One electron on the bare nuclei of C₃H₁₀N₂ (SMILES CNCCN)

The 15 nuclei of C₃H₁₀N₂ are fixed by this idealized Z-matrix, in bohr and degrees:
C1
N2 C1 2.75
C3 N2 2.8 C1 111
C4 C3 2.9 N2 111 C1 180
N5 C4 2.8 C3 113 N2 −45
H6 C1 2.05 N2 111 C3 60
H7 C1 2.05 N2 109 C3 180
H8 C1 2.05 N2 112 C3 −60
H9 N2 1.95 C1 109 H6 180
H10 C3 2.05 N2 110 C1 −60
H11 C3 2.05 N2 109 C1 60
H12 C4 2.05 C3 109 N2 75
H13 C4 2.05 C3 109 N2 −170
H14 N5 1.95 C4 107 C3 65
H15 N5 1.95 C4 109 C3 180
One nonrelativistic electron in ℝ³ has H = −½Δ − Σ Zᵢ/rᵢ in atomic units. We enclose the deepest levels of this ion, C₃H₁₀N₂⁴¹⁺.

Bounds are rounded outwards (lower ones down, upper ones up). Percentages come from the printed numbers.

Near a nucleus Z, the other 14 attract by Φ + U₁ + U₂ + …, where the multipole Uₗ has the angular mean square (Mₗrˡ)²/(2l+1), so M₁ is the field. Its 1s level should be near e = −Z²/2 − Φ. Distances are shown rounded, but all sums use them unrounded.
C1: Φ = 7/2.75 + 6/4.57 + 6/7.15 + 7/7.998 + 3×1/2.05 + 1/3.85 + 1/5.05 + 1/5.02 + 1/7.85 + 1/8.61 + 1/7.41 + 1/9.89 ≈ 8.172, so e ≈ −26.172. The fields, 0.93 from N2, 0.29 from C3, 0.24 from H6, 0.24 from H7 and 10 more, combine to M₁ = 1.31; M₂ = 0.312 and M₃ = 0.228.
N2: Φ = 6/2.75 + 6/2.8 + 6/4.70 + 7/5.38 + 1/3.98 + 1/3.93 + 1/3.999 + 1/1.95 + 1/3.996 + 1/3.97 + 1/5.37 + 1/6.44 + 1/4.76 + 1/7.21 ≈ 9.365, so e ≈ −33.865. The fields, 0.79 from C1, 0.77 from C3, 0.27 from C4, 0.26 from H9 and 10 more, combine to M₁ = 0.962; M₂ = 0.389 and M₃ = 0.211.
C3: Φ = 6/4.57 + 7/2.8 + 6/2.9 + 7/4.75 + 1/5.06 + 1/6.35 + 1/5.09 + 1/3.90 + 2×1/2.05 + 2×1/4.06 + 1/5.16 + 1/6.42 ≈ 9.979, so e ≈ −27.979. The fields, 0.89 from N2, 0.71 from C4, 0.31 from N5, 0.29 from C1 and 10 more, combine to M₁ = 1.06; M₂ = 0.292 and M₃ = 0.241.
C4: Φ = 6/7.15 + 7/4.70 + 6/2.9 + 7/2.8 + 1/7.75 + 1/8.62 + 1/7.78 + 1/5.07 + 1/4.05 + 1/4.06 + 2×1/2.05 + 1/3.85 + 1/3.90 ≈ 9.454, so e ≈ −27.454. The fields, 0.89 from N5, 0.71 from C3, 0.32 from N2, 0.24 from H12 and 10 more, combine to M₁ = 1.12; M₂ = 0.262 and M₃ = 0.242.
N5: Φ = 6/7.998 + 7/5.38 + 6/4.75 + 6/2.8 + 1/9.17 + 1/9.03 + 1/8.52 + 1/4.69 + 1/6.46 + 1/5.43 + 1/3.95 + 1/4.04 + 2×1/1.95 ≈ 7.873, so e ≈ −32.373. The fields, 0.77 from C4, 0.27 from C3, 0.26 from H14, 0.26 from H15 and 10 more, combine to M₁ = 1.26; M₂ = 0.292 and M₃ = 0.178.

Cutting space into disjoint balls and their exterior, with Neumann conditions, lowers every level. For a nucleus alone in a ball of radius d, the slopes of hydrogen's regular s and p solutions at Zd give floors, in units of Z²: N (d = 0.8) has its first two levels above −0.503×49 and −0.181×49; C (d = 0.9) has its first two levels above −0.504×36 and −0.183×36; H (d = 0.6) has no level under −2.557. In N2's ball the others attract by at most Σ Z/(distance − 0.8) ≈ 6/1.95 + 6/2 + 6/3.90 + 7/4.58 + 1/3.18 + 1/3.13 + 2×1/3.20 + 1/1.15 + 1/3.17 + 1/4.57 + 1/5.64 + 1/3.96 + 1/6.41, which rounds up to 12.4. The exterior's potential is harmonic, so it is lowest on some ball's surface. For each ball, here are that attraction, the floors under its first two levels, and the floor under the potential on its surface.
ball | others | first | second | surface
C1 | 11.4 | −29.6 | −18.0 | −18.1
N2 | 12.4 | −37.1 | −21.3 | −21.2
C3 | 14.0 | −32.2 | −20.6 | −20.7
C4 | 13.2 | −31.4 | −19.8 | −19.9
N5 | 10.3 | −35.0 | −19.2 | −19.1
H9 (the worst H) | 13.9 | −16.5 | – | −15.6
So at most 5 levels lie under ρ = −21.3, set by N2's second level, and the ground energy is at least −37.1, against −882 for the united atom.

With that count, Temple's lower bound lies about σ²/(−21.3 − e) under the energy of a trial function with variance σ². A plain 1s has σ² ≈ M₁²/Z² + 9M₂²/2Z⁴ + 45M₃²/Z⁶. The factor 1 + Σ Uₗ(1/(lZ²) + r/((l+1)Z)), over l ≤ L, cancels those multipoles and gains about 9M₁²/4Z⁴ + 15M₂²/2Z⁶ + 525M₃²/8Z⁸.
C1: σ² ≈ 1.31²/36 + 0.312²/288 + 0.228²/1037 ≈ 0.048, and with every remainder bounded it is at most 0.049, costing 0.049/4.87 = 0.010. Polarizing gains 0.0030 + 1.6×10⁻⁵ + 2.0×10⁻⁶, and leaves σ² ≤ 0.00073, 0.00018, 0.00011 for L = 1, 2, 3.
N2: σ² ≈ 0.962²/49 + 0.389²/534 + 0.211²/2614 ≈ 0.019, and with every remainder bounded it is at most 0.020, costing 0.020/12.6 = 0.0016. Polarizing gains 0.00087 + 9.6×10⁻⁶ + 5.1×10⁻⁷, and leaves σ² ≤ 0.00032, 2.9×10⁻⁵, 8.0×10⁻⁶ for L = 1, 2, 3.
C3: σ² ≈ 1.06²/36 + 0.292²/288 + 0.241²/1037 ≈ 0.032, and with every remainder bounded it is at most 0.033, costing 0.033/6.68 = 0.0049. Polarizing gains 0.0020 + 1.4×10⁻⁵ + 2.3×10⁻⁶, and leaves σ² ≤ 0.00044, 0.00012, 4.5×10⁻⁵ for L = 1, 2, 3.
C4: σ² ≈ 1.12²/36 + 0.262²/288 + 0.242²/1037 ≈ 0.035, and with every remainder bounded it is at most 0.036, costing 0.036/6.15 = 0.0059. Polarizing gains 0.0022 + 1.1×10⁻⁵ + 2.3×10⁻⁶, and leaves σ² ≤ 0.00039, 0.00013, 5.1×10⁻⁵ for L = 1, 2, 3.
N5: σ² ≈ 1.26²/49 + 0.292²/534 + 0.178²/2614 ≈ 0.033, and with every remainder bounded it is at most 0.033, costing 0.033/11.1 = 0.0030. Polarizing gains 0.0015 + 5.4×10⁻⁶ + 3.6×10⁻⁷, and leaves σ² ≤ 0.00026, 3.6×10⁻⁵, 2.1×10⁻⁵ for L = 1, 2, 3.

Lehmann's method treats the 5 functions together: if (H−λ)(H−ρ) is negative on the span of m of them, m levels lie between λ and ρ. Terms between sites are bounded by Cauchy–Schwarz. This and Ritz's upper bounds take 0.7 s of interval arithmetic. The table has each level's enclosure without polarization, its widths before rounding as L grows, and the best enclosure.
level | near | L=0 | widths at L=1, 2, 3 | best | width/Φ
1 | N2 | [−33.8662, −33.8646] | 2×10⁻⁵, 2×10⁻⁶, 6×10⁻⁷ | [−33.8654803, −33.8654796] | 7×10⁻⁶%
2 | N5 | [−32.3756, −32.3725] | 2×10⁻⁵, 3×10⁻⁶, 2×10⁻⁶ | [−32.374099, −32.374096] | 4×10⁻⁵%
3 | C3 | [−27.9839, −27.9790] | 7×10⁻⁵, 2×10⁻⁵, 7×10⁻⁶ | [−27.980999, −27.980992] | 7×10⁻⁵%
4 | C4 | [−27.4601, −27.4542] | 6×10⁻⁵, 2×10⁻⁵, 8×10⁻⁶ | [−27.456468, −27.456459] | 0.0001%
5 | C1 | [−26.182, −26.171] | 0.0001, 3×10⁻⁵, 2×10⁻⁵ | [−26.17458, −26.17455] | 0.0004%

The N levels spread over at least 1.49, from N2 up to N5. The C levels spread over at least 1.80, from C3 up to C1. To more digits C1's e is in [−26.1715212, −26.1715211], so level 5 lies between 0.00302 and 0.00306 below it. The balls' −37.1 was 9.6% too low.